Weighted Anderson clusters for the spin-(½, 1, 5/2) Heisenberg diamond chain with bonds between its nodes

Each cell n ∈ ℤ has spins aₙ, bₙ and cₙ of lengths ½, 1 and 5/2 (ħ = 1), and

H = Σₙ [aₙ·bₙ + aₙ·cₙ + bₙ·aₙ₊₁ + cₙ·aₙ₊₁ − 0.75 bₙ·cₙ + 1.5 aₙ·aₙ₊₁].

Bound the ground-state energy per cell, e, by sharing each coupling among its copies in a finite cluster, equally and then optimally.

Gaps come from the printed, rounded bounds.

If the translates of K add up to H, then e is at least K's lowest level. All bounds are verified and rounded outwards. On the consecutive sites a₁, b₁, c₁, a₂ (written a₁…a₂), equal shares give

K = a₁·b₁ + a₁·c₁ + b₁·a₂ + c₁·a₂ − (3/4) b₁·c₁ + (3/2) a₁·a₂.

For total spin 5/2, with a₁ + b₁ and a₁ + b₁ + c₁ of lengths (½, 2), (3/2, 2), (½, 3) or (3/2, 3), the matrix is [[85/36, −11√14/18, √35/72, −√7/18], [−11√14/18, 37/18, √10/36, −√2/9], [√35/72, √10/36, −83/18, −10√5/9], [−√7/18, −√2/9, −10√5/9, −14/9]]. The sectors of K begin at 0.5 for total spin ½ (1 multiplet), −2.375 for 3/2 (3), −6 for 5/2 (4), −3 for 7/2 (3) and 2 for 9/2 (1). So e ≥ −6.

On c₁…a₃, equal shares give

K = a₂·b₂ + a₂·c₂ + b₂·a₃ + (1/2) (c₁·a₂ + c₂·a₃) − (3/4) b₂·c₂ + (3/2) a₂·a₃.

The lowest sectors of K begin at −4.928 for total spin 2 (12 multiplets), −5.188 for 3 (12), −5.476 for 4 (11) and −5.78002 for 5 (8). So e ≥ −5.781.

The lowest multiplet has ⟨c₁·a₂⟩ = −1.30 and ⟨c₂·a₃⟩ = −1.50. To first order, moving part of a positive coupling to a copy with a higher mean raises the level. Optimizing and rounding gives

K = a₂·b₂ + a₂·c₂ + b₂·a₃ + 0.75 c₁·a₂ + 0.25 c₂·a₃ − 0.75 b₂·c₂ + 1.5 a₂·a₃.

The lowest sectors of K begin at −4.946 for total spin 3, −5.349 for 4, −5.7562 for 5 and −4.624 for 6. So e ≥ −5.757.

Matrix-product states of bond dimension χ give e ≤ −5.449 (χ = 2), −5.5356 (χ = 4) and −5.5359 (χ = 8 to 48). For 7 of the 11 clusters tried, picked by their results, the table has the lower bound with equal shares, that level's total spin, and the bound with optimized shares. A gap is the distance to −5.5359 as a fraction of |e| ≈ 5.5359.

cluster | spins | states | equal shares | total spin | gap | optimized | gap | time
a₁…a₂ | 4 | 72 | −6 | 5/2 | 8.4% | −6 | 8.4% | 0.02 s
c₁…a₃ | 5 | 432 | −5.781 | 5 | 4.4% | −5.757 | 4.0% | 0.04 s
a₁…c₂ | 6 | 1296 | −5.670 | 6 | 2.4% | −5.572 | 0.65% | 0.06 s
a₁…a₃ | 7 | 2592 | −5.767 | 11/2 | 4.2% | −5.5389 | 0.054% | 0.2 s
b₁…b₃ | 7 | 3888 | −5.661 | 7 | 2.3% | −5.572 | 0.65% | 0.2 s
c₁…c₃ | 7 | 7776 | −5.610 | 17/2 | 1.3% | −5.566 | 0.54% | 0.3 s
c₁…a₄ | 8 | 15552 | −5.671 | 8 | 2.4% | −5.5388 | 0.052% | 3 s

So −5.5388 ≤ e ≤ −5.5359. The lower bound comes from the row c₁…a₄, by a separate certificate that is not printed. The cluster b₁…b₃, which cuts a₁·b₁, a₁·c₁, a₁·a₂ on the left and a₃·c₃, b₃·a₄, b₃·c₃, a₃·a₄ on the right, leaves an optimized gap of 0.0361, which is 12 times the 0.0030 of a₁…a₃, which cuts b₀·a₁, c₀·a₁, a₀·a₁ on the left and a₃·b₃, a₃·c₃, a₃·a₄ on the right. On a₁…a₃ optimizing gains 0.2281. With the rest kept equal, reweighting aₙ·bₙ, aₙ·cₙ, bₙ·aₙ₊₁ and cₙ·aₙ₊₁ alone recovers over 99.9% of the unrounded gain; bₙ·cₙ alone, under 0.1%; aₙ·aₙ₊₁ alone, under 0.1%.

On c₁…a₄, the rounded shares below, listed from left to right, prove e ≥ −5.5396. This cluster's −5.5388 in the table above uses the shares before rounding. At the optimum, some state of the lowest level gives all copies of a term one mean. The means are uncertified.

term | copies' means at equal shares | new shares | common mean at the optimum | trial state
aₙ·bₙ | −0.59, −0.58 | 0.094, 0.906 | −0.565 | −0.568
aₙ·cₙ | −1.51, −1.48 | 0.094, 0.906 | −1.413 | −1.419
bₙ·aₙ₊₁ | −0.57, −0.70 | 0.906, 0.094 | −0.565 | −0.568
cₙ·aₙ₊₁ | −1.38, −1.31, −1.55 | 0, 0.907, 0.093 | −1.413 | −1.419
bₙ·cₙ | 2.50, 2.49 | −0.375, −0.375 | 2.500 | 2.500
aₙ·aₙ₊₁ | 0.20, 0.22 | 0.751, 0.749 | 0.196 | 0.208

With coupling J on aₙ·aₙ₊₁, the cluster c₁…a₃ has these rounded best shares. The upper bounds use χ ≤ 16.

J | equal-share bound | shares of cₙ·aₙ₊₁ | e ≥ | e ≤
0.375 | −6.047 | 0.75, 0.25 | −6.008 | −5.776
0.75 | −5.957 | 0.75, 0.25 | −5.922 | −5.695
2.25 | −5.612 | 0.6, 0.4 | −5.604 | −5.383
3 | −5.466 | 0.48, 0.52 | −5.466 | −5.242